Casimir bounds for Mn₅Ni₃ as a ring of 7 with one edge capped

Sites 1, 2, 8 are Ni²⁺ (s = 1); sites 3…7 are Mn²⁺ (s = 5/2). H = Σ J Sᵢ·Sⱼ over 9 bonds (model values, cm⁻¹):
J = −8 on 1–8, 2–8
J = −4 on 1–2
J = 2 on 1–7, 2–3, 3–4, 4–5, 5–6, 6–7
Bound E₀, the lowest of its 209,952 energies, by splitting H into solvable pieces.

Bounds, including those in the coupled state's steps, are rounded outwards (lower ones down, upper ones up). Gaps, the slack and its shares come from the printed numbers.

If H is a sum of pieces, E₀ is at least the sum of their lowest eigenvalues. S(A) sums the spins on the sites A, so S(A)² = Σ s(s+1) + 2Σ Sᵢ·Sⱼ. Two such spins of sizes a and b, coupled to c (written a ⊗ b → c), have S(A)·S(B) = [c(c+1) − a(a+1) − b(b+1)]/2. Images are under (1 2)(3 7)(4 6).

Minimizing each bond, E₀ ≥ −4×1×1 − 2×2×1×(5/2 + 1) − 2×8×1×1 − 4×2×(5/2)×(5/2 + 1) = −104. That would need S₄·S(3,5) = −2×8.75 = −17.5, below its minimum −15.

A star is a site with some of its neighbours. A linear program shares the couplings among stars:
  2 S₄·S(3,5) ≥ −2×(5/2)×(5 + 1) = −30; likewise S₆·S(5,7)
  −4 S₁·S₂ ≥ −4×1×1 = −4
  2 S₁·S₇ ≥ −2×1×(5/2 + 1) = −7; likewise S₂·S₃
  −8 S₁·S₈ ≥ −8×1×1 = −8; likewise S₂·S₈
So E₀ ≥ −2×30 − 4 − 2×7 − 2×8 = −94. Triangles such as S(1,2,8)² gain nothing.

Any state's mean energy bounds E₀ from above. A collinear state with 3, 5, 7 down satisfies every bond and gives −4×12.5 − 2×8 − 2×5 − 4 = −80. In a coupled state Sᵢ acts as gᵢS(A) (projection theorem), with g = 1 at first. Joining A to B adds the energy K times the product S(A)·S(B), where K = Σ J gᵢgⱼ over the bonds between them:
  Align S(1,2,6,8) to 11/2: g = 2/11 for s = 1 and 5/11 for s = 5/2, inner bonds −4×1 − 2×8×1 = −20.
  Align S(3,5) to 5: g = 1/2.
  S(1,2,6,8) with S₇, 11/2 ⊗ 5/2 → 3: product (12 − 35.75 − 8.75)/2 = −16.25, K = 2×(2/11) + 2×(5/11) = 14/11, energy −455/22; g scales by (35.75 − 16.25)/12 = 13/8 and −5/8.
  S(1,2,6,7,8) with S₄, 3 ⊗ 5/2 → 11/2: product (35.75 − 12 − 8.75)/2 = 7.5, K = 0, energy 0; g scales by (12 + 7.5)/35.75 = 6/11 and 5/11.
  S(1,2,4,6,7,8) with S(3,5), 11/2 ⊗ 5 → 1/2: product (0.75 − 35.75 − 30)/2 = −32.5, K = 2×(39/242)×(1/2) + 2×2×(5/11)×(1/2) + 2×(195/484)×(1/2) = 713/484, energy < −47.877.
So E₀ ≤ −20 − 455/22 − 47.877 < −88.558, with S = 1/2.

method | certified E₀ | relative gap to −90.542
9 bonds | ≥ −104.000 | 15%
+ 14 stars | ≥ −94.000 | 3.8%
+ 1 triangle | ≥ −94.000 | 3.8%
+ mixtures of S(A)², S(B)², S(A)·S(B) (0.2 s) | ≥ −94.000 | 3.8%
SDP, ⟨O†O⟩ ≥ 0 for O linear in the spins (16 moments, <0.1 s) | ≥ −126.734 | 40%
SDP, O quadratic (230 moments, 0.1 s) | ≥ −90.711 | 0.19%
collinear | ≤ −80.000 | 12%
coupled | ≤ −88.558 | 2.2%
matrix-product state (52 multiplets kept, S = 1/2, 0.8 s) | ≤ −90.542 | 0

Uncertified ⟨Sᵢ·Sⱼ⟩, averaged over images, in the matrix-product state (coupled state in brackets): 0.96 (1.00) on 1–2, −3.04 (−2.79) on 1–7, 0.99 (1.00) on 1–8, −7.49 (−7.39) on 3–4, −7.19 (−6.97) on 4–5. The last split's slack, −90.542 + 94 = 3.458, divides among its pieces by how far their means in that state (from unrounded correlations) exceed their minima:
piece | mean | minimum | share with images
2 S₁·S₇ | −6.085 | −7 | 53%
2 S₄·S(3,5) | −29.36 | −30 | 37%
−8 S₁·S₈ | −7.904 | −8 | 6%
−4 S₁·S₂ | −3.84 | −4 | 5%
Rounding makes the shares total 101%.